Order of two Bloch levels at X in a rectangular lattice with plane group pg

A particle in the infinite continuum has H = −∇² + V, with

V = 0.3 C₁ − 0.2 C₂ + 0.2 C₃
C₁ = cos x
C₂ = sin x sin y
C₃ = sin 2x cos y

The coordinates are the phases bᵢ·r of the cell's reciprocal basis, so ∇² = ∂x² + 1.5∂y², with energies in units of ħ²b₁²/2m. Reciprocal vectors G = (h, j) have integer entries, and |G|² = h² + 1.5j².

At Bloch vector k = (1/2, 0), sector A is even under (x, y) → (−x, y + π). Sector B is odd under (−x, y + π). Bound their lowest levels, E_A and E_B, and Δ = E_B − E_A.

Bounds are rounded outwards (lower ones down, upper ones up). Percentages, and bounds on Δ for this V, come from the printed numbers.

Term by term V ≥ −(0.3×1 + 0.2×1 + 0.2×1) = −0.7, and subdividing the cell proves V ≥ v = −0.467.

Sector A has symmetrized waves of kinetic energy 0.25, 1.75, 1.75, …, of which ten are needed.

function | kinetic energy t | mean square
f₁ = cos(x/2) | 0.25 | 1/2
f₂ = sin(x/2) sin y | 1.75 | 1/4
f₃ = sin(x/2) cos y | 1.75 | 1/4
f₄ = cos(3x/2) | 2.25 | 1/2
f₅ = sin(3x/2) sin y | 3.75 | 1/4
f₆ = sin(3x/2) cos y | 3.75 | 1/4
f₇ = cos(5x/2) | 6.25 | 1/2
f₈ = sin(5x/2) sin y | 7.75 | 1/4
f₉ = sin(5x/2) cos y | 7.75 | 1/4
f₁₀ = sin(7x/2) cos y | 13.75 | 1/4

C₁f₁ = (1/2) f₁ + (1/2) f₄
C₂f₁ = (1/2) f₂ + (1/2) f₅
C₃f₁ = (1/2) f₆ + (1/2) f₉
Vf₁ = 0.15 f₁ − 0.1 f₂ + 0.15 f₄ − 0.1 f₅ + 0.1 f₆ + 0.1 f₉
C₁f₄ = (1/2) f₁ + (1/2) f₇
C₂f₄ = −(1/2) f₂ + (1/2) f₈
C₃f₄ = (1/2) f₃ + (1/2) f₁₀
Vf₄ = 0.15 f₁ + 0.1 f₂ + 0.1 f₃ + 0.15 f₇ − 0.1 f₈ + 0.1 f₁₀

So f₁ has energy θ = 0.25 + 0.15 = 0.4, and squared couplings (after normalization) w₂ = 0.1²/2 = 0.005, w₄ = 0.15² = 0.0225, w₅ = 0.1²/2 = 0.005, w₆ = 0.1²/2 = 0.005 and w₉ = 0.1²/2 = 0.005. Orthogonal to f₁ and f₄, H ≥ t + v ≥ 1.75 − 0.467 = 1.283. So E = 0.3772 is a lower bound if the Schur complement of H − E on f₁ and f₄ is nonnegative. Each other function lowers that by at most the product of its couplings over t + v − E, which leaves 1/2 × [[a, b], [b, c]], with
a = 0.0228 − 0.005/0.9058 − 0.01/2.9058 − 0.005/6.9058 ≥ 0.01311
c = 1.8728 − 0.01/0.9058 − 0.0225/5.4058 − 0.005/6.9058 − 0.005/12.9058 ≥ 1.85648
|b| = |0.15 + 0.005/0.9058| ≤ 0.15552
As a > 0 and ac ≥ b², E_A ≥ 0.3772. From above, f₁ + u f₄ has energy (0.4 + 0.3 u + 2.25 u²)/(1 + u²), and u = −0.081 gives E_A ≤ 0.3880.

Sector B starts at t = 0.25, 1.75, 1.75, …, of which ten are needed.

function | t | mean square
g₁ = sin(x/2) | 0.25 | 1/2
g₂ = cos(x/2) cos y | 1.75 | 1/4
g₃ = cos(x/2) sin y | 1.75 | 1/4
g₄ = sin(3x/2) | 2.25 | 1/2
g₅ = cos(3x/2) cos y | 3.75 | 1/4
g₆ = cos(3x/2) sin y | 3.75 | 1/4
g₇ = sin(5x/2) | 6.25 | 1/2
g₈ = cos(5x/2) cos y | 7.75 | 1/4
g₉ = cos(5x/2) sin y | 7.75 | 1/4
g₁₀ = cos(7x/2) cos y | 13.75 | 1/4

C₁g₁ = −(1/2) g₁ + (1/2) g₄
C₂g₁ = (1/2) g₃ − (1/2) g₆
C₃g₁ = (1/2) g₅ − (1/2) g₈
Vg₁ = −0.15 g₁ − 0.1 g₃ + 0.15 g₄ + 0.1 g₅ + 0.1 g₆ − 0.1 g₈
C₁g₄ = (1/2) g₁ + (1/2) g₇
C₂g₄ = (1/2) g₃ − (1/2) g₉
C₃g₄ = (1/2) g₂ − (1/2) g₁₀
Vg₄ = 0.15 g₁ + 0.1 g₂ − 0.1 g₃ + 0.15 g₇ + 0.1 g₉ − 0.1 g₁₀

Here θ = 0.25 − 0.15 = 0.1, and w₃ = 0.1²/2 = 0.005, w₄ = 0.15² = 0.0225, w₅ = 0.1²/2 = 0.005, w₆ = 0.1²/2 = 0.005 and w₈ = 0.1²/2 = 0.005. Keeping g₁ and g₄, with E = 0.0821 below 1.75 − 0.467:
a = 0.0179 − 0.005/1.2009 − 0.01/3.2009 − 0.005/7.2009 ≥ 0.00991
c = 2.1679 − 0.01/1.2009 − 0.0225/5.7009 − 0.005/7.2009 − 0.005/13.2009 ≥ 2.15455
|b| = |0.15 − 0.005/1.2009| ≤ 0.14584
As a > 0 and ac ≥ b², E_B ≥ 0.0821. From above, g₁ + u g₄ has energy (0.1 + 0.3 u + 2.25 u²)/(1 + u²), and u = −0.069 gives E_B ≤ 0.0896.

So far −0.3059 ≤ Δ ≤ −0.2876, which already puts B lower. Now let P project on a sector's n functions of least kinetic energy, listed above or not. Ritz's upper bound ignores the rest. Schur's lower bound keeps the couplings to them, but lowers V to −0.467 among them. Aronszajn's lowers W = V + 0.467 ≥ 0 to WP(PWP)⁻¹PW, and also bounds the second level, which Temple's inequality needs.

sector | n | Ritz (upper) | Schur | Aronszajn | Temple | (upper − best lower)/splitting | time
A | 1 | 0.400 | 0.374 | 0.375 | 0.351 | 8.4% | 3 ms
A | 3 | 0.396 | 0.375 | 0.376 | 0.363 | 6.7% | 3 ms
A | 9 | 0.38048 | 0.37980 | 0.37980 | 0.37658 | 0.23% | 3 ms
A | 20 | 0.37984332 | 0.37984311 | 0.37984311 | 0.37984027 | 7.1×10⁻⁵% | 4 ms
B | 1 | 0.100 | 0.078 | 0.080 | 0.064 | 6.7% | 4 ms
B | 3 | 0.098 | 0.080 | 0.081 | 0.074 | 5.7% | 3 ms
B | 9 | 0.08423 | 0.08346 | 0.08347 | 0.08113 | 0.26% | 3 ms
B | 20 | 0.08350973 | 0.08350950 | 0.08350950 | 0.08350745 | 7.8×10⁻⁵% | 4 ms

Hence −0.29633382 ≤ Δ ≤ −0.29633338, and B is lower. Among all the levels at this k (uncertified), E_A is band 2 and E_B is band 1.

First-order perturbation theory gives Δ = −0.3. Second order gives 0.4 − 0.005/1.5 − 0.0225/2 − 0.01/3.5 − 0.005/7.5 ≈ 0.38189 for A, which is provably too high, by about 0.69% of |Δ|. For B it gives 0.1 − 0.005/1.5 − 0.0225/2 − 0.01/3.5 − 0.005/7.5 ≈ 0.08189, which is provably too low, by about 0.55% of |Δ|.

With λV in place of V, second order predicts Δ ≈ −0.3 λ.

λ | predicted | certified Δ
−1 | 0.300 | [0.296, 0.297]
0.25 | −0.0750 | [−0.0750, −0.0749]
0.5 | −0.150 | [−0.150, −0.149]
1 | −0.300 | [−0.297, −0.296]
2 | −0.600 | [−0.570, −0.569]
4 | −1.20 | [−0.927, −0.926]